Certified correlations of the spin-(3/2, ½) Heisenberg ladder with unequal diagonals

Each cell n ∈ ℤ has spins aₙ and bₙ of lengths 3/2 and ½ (ħ = 1), and

H = Σₙ [aₙ·aₙ₊₁ + bₙ·bₙ₊₁ + 2 aₙ·bₙ − 0.25 aₙ·bₙ₊₁ + 0.5 bₙ·aₙ₊₁].

Bound the mean of O = aₙ·bₙ, averaged over n, in every ground state, and then other correlations.

Bounds, including those on probabilities, are rounded outwards (lower ones down, upper ones up). Widths and probabilities come from the printed bounds.

The spectrum of O runs from −1.25 to 0.75. A matrix-product state of bond dimension χ = 48 has energy at most U = −4.9189 per cell. A ground state of H is a trial state for H + tΣₙO, so if that operator's energy is at least L(t), then t⟨O⟩ ≥ L(t) − U.

For t = −1, that operator is the sum of the translates of

K = 0.46 a₁·a₂ + 0.54 a₂·a₃ + 0.38 b₁·b₂ + 0.62 b₂·b₃ − 0.04 a₁·b₁ + 0.88 a₂·b₂ + 0.16 a₃·b₃ − 0.64 a₁·b₂ + 0.39 a₂·b₃ + 0.06 b₁·a₂ + 0.44 b₂·a₃.

The lowest sectors of K begin at −4.027 for total spin 1, −4.020 for 2 and −3.909 for 3. So ⟨O⟩ ≤ (−4.027 + 4.9189)/(−1) ≤ −0.891.

Averaged over translations, any state's density matrix on the consecutive sites a₁, b₁, a₂, b₂, a₃, b₃, a₄, b₄ (written a₁…b₄) has equal marginals on its first and last six spins. Minimizing the energy over all such matrices, at round values of t picked with hindsight from the optimization below, gives:

t | L(t) | ⟨O⟩
−2 | −3.587 | ≤ −0.665
−1 | −3.990 | ≤ −0.928
−0.5 | −4.510 | ≤ −0.817
5 | −11.155 | ≥ −1.248
10 | −17.372 | ≥ −1.246
20 | −29.849 | ≥ −1.247

With t optimized for each side, and shown rounded, the interval closes as follows. Each row rests on separate certificates, which are not printed. At infinite t, H drops out, which leaves a bound on O alone, such as an end of its spectrum. Widths are fractions of the operator's spectral range.

best cluster tried of each length, by L(0) | L(0) | best t (lower, upper) | ⟨O⟩ | width | time
a₁…b₂ | −5.813 | ∞, −1.52723 | −1.25 to −0.256 | 50% | 0.07 s
a₁…a₃ | −5.133 | 20.4, −1.045 | −1.249 to −0.810 | 22% | 0.1 s
a₁…b₃ | −5.099 | 9.7, −1.199 | −1.246 to −0.901 | 17% | 0.2 s
b₁…b₄ | −5.072 | 8.9, −1.077 | −1.246 to −0.925 | 16% | 0.3 s
a₁…b₄ | −5.072 | 8.9, −1.09 | −1.246 to −0.931 | 16% | 3 s

Without any U, a₁…b₄ allows −1.25 to 0.75; with U = −3.812 (χ = 1), −1.25 to −0.175; with U = −4.629 (χ = 2), −1.25 to −0.702; with U = −4.82 (χ = 4), −1.25 to −0.846; with U = −4.894 (χ = 8), −1.248 to −0.908.

The same method bounds other means. The last two columns, from the density matrix that gives L(0) and from the trial state, are uncertified.

operator | spectral range | proved on a₁…b₄ | width | at L(0) | trial state
aₙ·aₙ₊₁ | 6 | −2.857 to −2.424 | 7.2% | −2.686 | −2.534
bₙ·bₙ₊₁ | 1 | −0.375 to −0.111 | 26% | −0.257 | −0.242
aₙ·bₙ | 2 | −1.246 to −0.931 | 16% | −1.149 | −1.146
aₙ·bₙ₊₁ | 2 | 0.528 to 0.747 | 11% | 0.680 | 0.661
bₙ·aₙ₊₁ | 2 | 0.518 to 0.747 | 11% | 0.680 | 0.629
bₙ·aₙ₊₂ | 2 | −0.897 to −0.281 | 31% | −0.632 | −0.454
aₙ·aₙ₊₂ | 6 | 1.389 to 2.239 | 14% | 2.042 | 1.615
bₙ·bₙ₊₂ | 1 | 0.046 to 0.247 | 20% | 0.184 | 0.144
aₙ·bₙ₊₂ | 2 | −0.897 to −0.302 | 30% | −0.632 | −0.527

These averages over n have consequences. The spins aₙ and aₙ₊₁ are entangled for at least some n, as −2.424 < −2.25, the limit for separable states. The spins aₙ and bₙ are entangled for at least some n, as −0.931 < −0.75. The spins aₙ and bₙ₊₁ add up to 1 with mean probability 0.1 to 11.1%. The term 0.5 bₙ·aₙ₊₁ has a positive mean energy, at least 0.259.